Pairing of 7 active electrons in shells of a circular disc: quasi-spin bounds

Above five frozen levels, the model keeps four levels at ε = 0, 0.9, 2.2, 2.6 (in model units), with room for 2, 2, 2, 1 time-reversed pairs. Of the 7 electrons, one in level 2 stays unpaired (seniority 1), and its fixed energy 0.9 is left out. With p_j pairs in level j, and S₊ = Σ S_j₊ creating a pair in any state,
H = 1.8 p₂ + 4.4 p₃ + 5.2 p₄ − G S₊S₋, G = 0.2.
Bound the lowest energy E in this sector.

Bounds are rounded outwards (lower ones down, upper ones up), and the terms that go into them to the safe side. Gaps come from the printed numbers, unless stated otherwise.

Blocking leaves Ω = 2, 1, 2, 1 places for 3 pairs. The levels are quasi-spins 1, 1/2, 1, 1/2, with S_j₊S_j₋ = p_j(Ω_j − p_j + 1). The Fermi sea p = (2, 1, 0, 0) gives E ≤ 1.8 − 0.2·(2·1 + 1·1) = 1.2. The total quasi-spin is ≤ 3, so its Casimir gives S₊S₋ ≤ 3·4 = 12 and E ≥ 1.8 − 0.2·12 = −0.6. The state φ that attains 12 fills each level to 1/2, and has energy (1/2)·15.8 − 2.4 ≤ 5.5000.

Cauchy–Schwarz. Here the hole ordering S₊S₋ = S₋S₊ does better. With weights w = 0.091, 0.077, 0.487, 0.345 of sum 1, S₋S₊ ≤ Σ S_j₋S_j₊/w_j, so H ≥ Σ f_j(p_j) with convex f_j:
f₁ = −(0.2/0.091)(p + 1)(2 − p), increments 0, 4.3956
f₂ = 1.8 p − (0.2/0.077)(p + 1)(1 − p), increments 4.3974
f₃ = 4.4 p − (0.2/0.487)(p + 1)(2 − p), increments 4.4000, 5.2214
f₄ = 5.2 p − (0.2/0.345)(p + 1)(1 − p), increments 5.7797
The 3 smallest increments end at 4.3974 (next: 4.4000) and give p = (2, 1, 0, 0), so E ≥ 0 + 1.8 − 0.82136 − 0.57972 ≥ 0.3989.

Barta. No off-diagonal element of H is positive, so E is at least the least local energy Hψ/ψ of any ψ > 0. With the amplitude Π x_j^p_j on each placement of the 3 pairs, Hψ/ψ = Σ 2ε_j p_j − G[3 + (Σ p_j/x_j)(Σ (Ω_j − p_j) x_j)]. For x = 1, 1, 0.1445, 0.1445, the five lowest of the 10 fillings p and the highest are
(2, 1, 0, 0): 1.8 − 0.2·(3 + 3·0.4335) ≥ 0.9399
(0, 0, 2, 1): 14 − 0.2·(3 + 20.76125·3) ≥ 0.9432
(2, 0, 1, 0): 4.4 − 0.2·(3 + 8.92042·1.289) ≥ 1.5003
(1, 0, 2, 0): 8.8 − 0.2·(3 + 14.84084·2.1445) ≥ 1.8347
(2, 0, 0, 1): 5.2 − 0.2·(3 + 8.92042·1.289) ≥ 2.3003
(0, 1, 1, 1): 11.4 − 0.2·(3 + 14.84084·2.1445) ≥ 4.4347
So E ≥ 0.9399.

Two-level pieces. Write H as a sum of three pieces, each with one step of the spectrum and a share of G, so that E is at least the sum of their minima. With q pairs above level k, a piece is tridiagonal in q, for two quasi-spins that Perron–Frobenius makes maximal.
k | piece | quasi-spins | q | lowest ≥
1 | 1.8 q − 0.0002 S₊S₋ | 1, 2 | 1 to 3 | 1.79879
2 | 2.6 q − 0.1996 S₊S₋ | 3/2, 3/2 | 0 to 3 | −0.79212
3 | 0.8 q − 0.0002 S₊S₋ | 5/2, 1/2 | 0 to 1 | −0.00181
Piece 1 has diagonal (1.7988, 3.5984, 5.3988) and off-diagonal −0.0002·(√12, √12). Shifted by −1.79879, its pivots are 1.00×10⁻⁵, 1.75, 3.6 > 0.
Piece 2 has diagonal (−0.5988, 1.2028, 3.8028, 7.2012) and off-diagonal −0.1996·(3, 4, 3). Shifted by 0.79212, its pivots are 0.193, 0.140, 0.0471, 0.38 > 0.
Piece 3 has diagonal (−0.0018, 0.7982) and off-diagonal −0.0002·(3). Shifted by 0.00181, its pivots are 1.00×10⁻⁵, 0.76 > 0.
Summing all three, E ≥ 1.0048.

Pair vibrations (RPA). Close the lowest two levels, with three pairs and energy 1.8. Let b = S_j₋/√Ω_j above and S_j₊/√Ω_j below. Then b†b is at most the number of excitations and [b, b†] ≤ 1, so Bogoliubov's sum of squares for true bosons, if stable, still bounds H from below. The modes solve
2/z + 1/(z − 1.8) + 2/(4.4 − z) + 1/(5.2 − z) = 1/0.2.
At z = 2.15052 the left side is at most 0.93001 + 2.85291 + 0.88910 + 0.32793 < 1/0.2, so this chemical potential is stable, and the roots below that are ≤ 0.39954 and 2.15052. Their shifts from the closed levels give the zero-point energy, so E ≥ 1.8 − (0.39954 − 0) − (2.15052 − 1.8) ≥ 1.0499.

The projected BCS state (S₁₊ + 0.6 S₂₊ + 0.058 S₃₊ + 0.046 S₄₊)³|blocked⟩/3! has a squared norm of about 0.375, the t³ coefficient of (1 + t)² (1 + 0.36 t) (1 + 0.003364 t)² (1 + 0.002116 t). It has ⟨p⟩ ≈ 1.98, 0.976, 0.0311, 0.00979 and, from unrounded values, Σ 2ε_j⟨p_j⟩ ≤ 1.944934 and ⟨S₊S₋⟩ ≥ 4.313311, so E ≤ 1.944934 − 0.2·4.313311 ≤ 1.08228. Barta's least and greatest local energies Hψ/ψ for a converged ψ > 0 (10 components, 10 ms) give 1.08158 ≤ E ≤ 1.08159, with ⟨p⟩ ≈ 1.98, 0.976, 0.0313, 0.0100. That upper bound is a gain of 0.11841 on the sea, of which this projected state misses 0.58%.

The column G = 0.2 gives the gap from each lower bound above to 1.08159, as a share of that gain. The other two use their own gains, and retuned, unrounded bounds.
method | G = 0.05 | G = 0.2 | G = 0.8 | time
Casimir | 7133% | 1420% | 158% | <1 ms
Cauchy–Schwarz | 2378% | 577% | 140% | 40 ms
Barta | 166% | 120% | 20% | 30 ms
two-level pieces | 51% | 65% | 14% | 20 ms
bosons | 3.3% | 27% | 84% | 30 ms